Temple's inequality for a linear rotor in an axial field

(a) A linear rotor has H = L² + V with V = 2 cos θ + 2 cos²θ − 2 cos³θ, in units of its rotational constant. E₀ is its lowest energy with L_z = 1. Enclose E₀ from the mean and variance of H in simple states, with a proved bound on the next level.
(b) As in (a), with V = 4 cos θ + 2 cos²θ − 2 cos³θ.

Bounds are rounded outwards (lower ones down, upper ones up), and energy variances are rounded up. Gaps and percentages come from the rounded numbers as printed.

(a) Writing ψ = f(θ) sin θ e^(iϕ) turns H into −∇² + V on f, where ∇²f = f″ + 3f′ cot θ, with weight sin³θ, and V gains the constant 2. With c = cos θ ∈ [−1, 1] and the constant 2 included, V = −2c³ + 2c² + 2c + 2.

Let E₁ be the next level in this sector. Without V, level n is n(n + 3). Since
  V − 13/8 = −2c³ + 2c² + 2c + 3/8 = (c + 1/3)²(10/3 − 2c) + 1/216 ≥ 0
min–max gives E₁ ≥ 4 + 13/8 = 45/8.

If E₁ ≥ ρ, then (H − E₀)(H − ρ) ≥ 0, so a state of mean energy η < ρ and variance σ² gives Temple's bounds η − σ²/(ρ − η) ≤ E₀ ≤ η. Take ρ = 45/8.

For f = 1 − c/4, (H − 2)f = c⁴/2 − 5c³/2 + 3c²/2 + c. Averaging over the normalized measure, ⟨cⁿ⁺²⟩/⟨cⁿ⟩ = (n + 1)/(n + 5) and odd moments vanish, so ⟨c²⟩ = 1/5, ⟨c⁴⟩ = 3/35, ⟨c⁶⟩ = 1/21 and ⟨c⁸⟩ = 1/33. Then
  ‖f‖² = ⟨c²/16 − c/2 + 1⟩ = 1/80 + 1 = 81/80
  (f, (H − 2)f) = ⟨−c⁵/8 + 9c⁴/8 − 23c³/8 + 5c²/4 + c⟩ = 27/280 + 1/4 = 97/280
  ‖(H − 2)f‖² = ⟨c⁸/4 − 5c⁷/2 + 31c⁶/4 − 13c⁵/2 − 11c⁴/4 + 3c³ + c²⟩ = 1/132 + 31/84 − 33/140 + 1/5 = 15/44
so η = 2 + (97/280)/(81/80) = 1328/567 and σ² = (15/44)/(81/80) − (194/567)² < 0.22. Thus E₀ ≥ 1328/567 − 0.22/(45/8 − 1328/567) > 2.275136.

For f = 1 − c/4 − c²/4, (H − 2)f = c⁵/2 − 3c³ − c² + c + 1/2. With ⟨c¹⁰⟩ = 3/143 as well,
  ‖f‖² = ⟨c⁴/16 + c³/8 − 7c²/16 − c/2 + 1⟩ = 3/560 − 7/80 + 1 = 257/280
  (f, (H − 2)f) = ⟨−c⁷/8 − c⁶/8 + 5c⁵/4 + c⁴ − 3c³ − 11c²/8 + 7c/8 + 1/2⟩ = −1/168 + 3/35 − 11/40 + 1/2 = 32/105
  ‖(H − 2)f‖² = ⟨c¹⁰/4 − 3c⁸ − c⁷ + 10c⁶ + 13c⁵/2 − 5c⁴ − 5c³ + c + 1/4⟩ = 3/572 − 1/11 + 10/21 − 3/7 + 1/4 = 1273/6006
so η = 2 + (32/105)/(257/280) = 1798/771 and σ² = (1273/6006)/(257/280) − (256/771)² < 0.121. Thus E₀ ≥ 1798/771 − 0.121/(45/8 − 1798/771) > 2.295291.

For f = 1 − 7c/24 − c²/6 + c³/8, (H − 2)f = −c⁶/4 + 7c⁵/12 + c⁴/2 − 2c³/3 − c²/4 + c/12 + 1/3. With ⟨c¹²⟩ = 1/65 as well,
  ‖f‖² = ⟨c⁶/64 − c⁵/24 − 13c⁴/288 + 25c³/72 − 143c²/576 − 7c/12 + 1⟩ = 1/1344 − 13/3360 − 143/2880 + 1 = 341/360
  (f, (H − 2)f) = ⟨−c⁹/32 + 11c⁸/96 + 11c⁷/288 − 169c⁶/288 + 149c⁵/288 + 215c⁴/288 − 163c³/288 − 95c²/288 − c/72 + 1/3⟩ = 1/288 − 169/6048 + 43/672 − 19/288 + 1/3 = 58/189
  ‖(H − 2)f‖² = ⟨c¹²/16 − 7c¹¹/24 + 13c¹⁰/144 + 11c⁹/12 − 29c⁸/72 − c⁷ + c⁶/8 + 29c⁵/36 + 41c⁴/144 − 35c³/72 − 23c²/144 + c/18 + 1/9⟩ = 1/1040 + 1/528 − 29/2376 + 1/168 + 41/1680 − 23/720 + 1/9 = 13537/135135
so η = 2 + (58/189)/(341/360) = 16642/7161 and σ² = (13537/135135)/(341/360) − (2320/7161)² < 0.000795. Thus E₀ ≥ 16642/7161 − 0.000795/(45/8 − 16642/7161) > 2.323736.

So 2.323736 ≤ E₀ ≤ 2.323978, a gap of 0.0090% of the height above the bottom of the well (2.69). Numerically (uncertified) E₀ ≈ 2.3239343. On the same scale the lower bounds 2.275136, 2.295291 and 2.323736 miss it by 1.8%, 1.1% and 0.0074%, and the upper bounds 2.342152, 2.332037 and 2.323978 by 0.68%, 0.30% and 0.0016%. With the numerical E₁ ≈ 6.877 for ρ, the last state would give about 2.3238025 (uncertified).

(b) With c = cos θ ∈ [−1, 1] and the constant 2 included, V = −2c³ + 2c² + 4c + 2.

Without V, level n is n(n + 3). Since
  V − 2/3 = −2c³ + 2c² + 4c + 4/3 = (c + 1/2)²(3 − 2c) + (c + 3/4)² + 1/48 ≥ 0
min–max gives E₁ ≥ 4 + 2/3 = 14/3.

Take ρ = 14/3.

For f = 1 − 3c/4, (H − 2)f = 3c⁴/2 − 7c³/2 − c² + c. Averaging over the normalized measure, ⟨cⁿ⁺²⟩/⟨cⁿ⟩ = (n + 1)/(n + 5) and odd moments vanish, so ⟨c²⟩ = 1/5, ⟨c⁴⟩ = 3/35, ⟨c⁶⟩ = 1/21 and ⟨c⁸⟩ = 1/33. Then
  ‖f‖² = ⟨9c²/16 − 3c/2 + 1⟩ = 9/80 + 1 = 89/80
  (f, (H − 2)f) = ⟨−9c⁵/8 + 33c⁴/8 − 11c³/4 − 7c²/4 + c⟩ = 99/280 − 7/20 = 1/280
  ‖(H − 2)f‖² = ⟨9c⁸/4 − 21c⁷/2 + 37c⁶/4 + 10c⁵ − 6c⁴ − 2c³ + c²⟩ = 3/44 + 37/84 − 18/35 + 1/5 = 449/2310
so η = 2 + (1/280)/(89/80) = 1248/623 and σ² = (449/2310)/(89/80) − (2/623)² < 0.175. Thus E₀ ≥ 1248/623 − 0.175/(14/3 − 1248/623) > 1.937.

So 1.937 ≤ E₀ ≤ 2.004, a gap of 2.1% of the height above the bottom of the well (3.25). Numerically (uncertified) E₀ ≈ 1.9872. On the same scale the lower bound misses it by 1.5%, and the upper by 0.52%. With the numerical E₁ ≈ 6.956 for ρ, this state would give about 1.9679 (uncertified).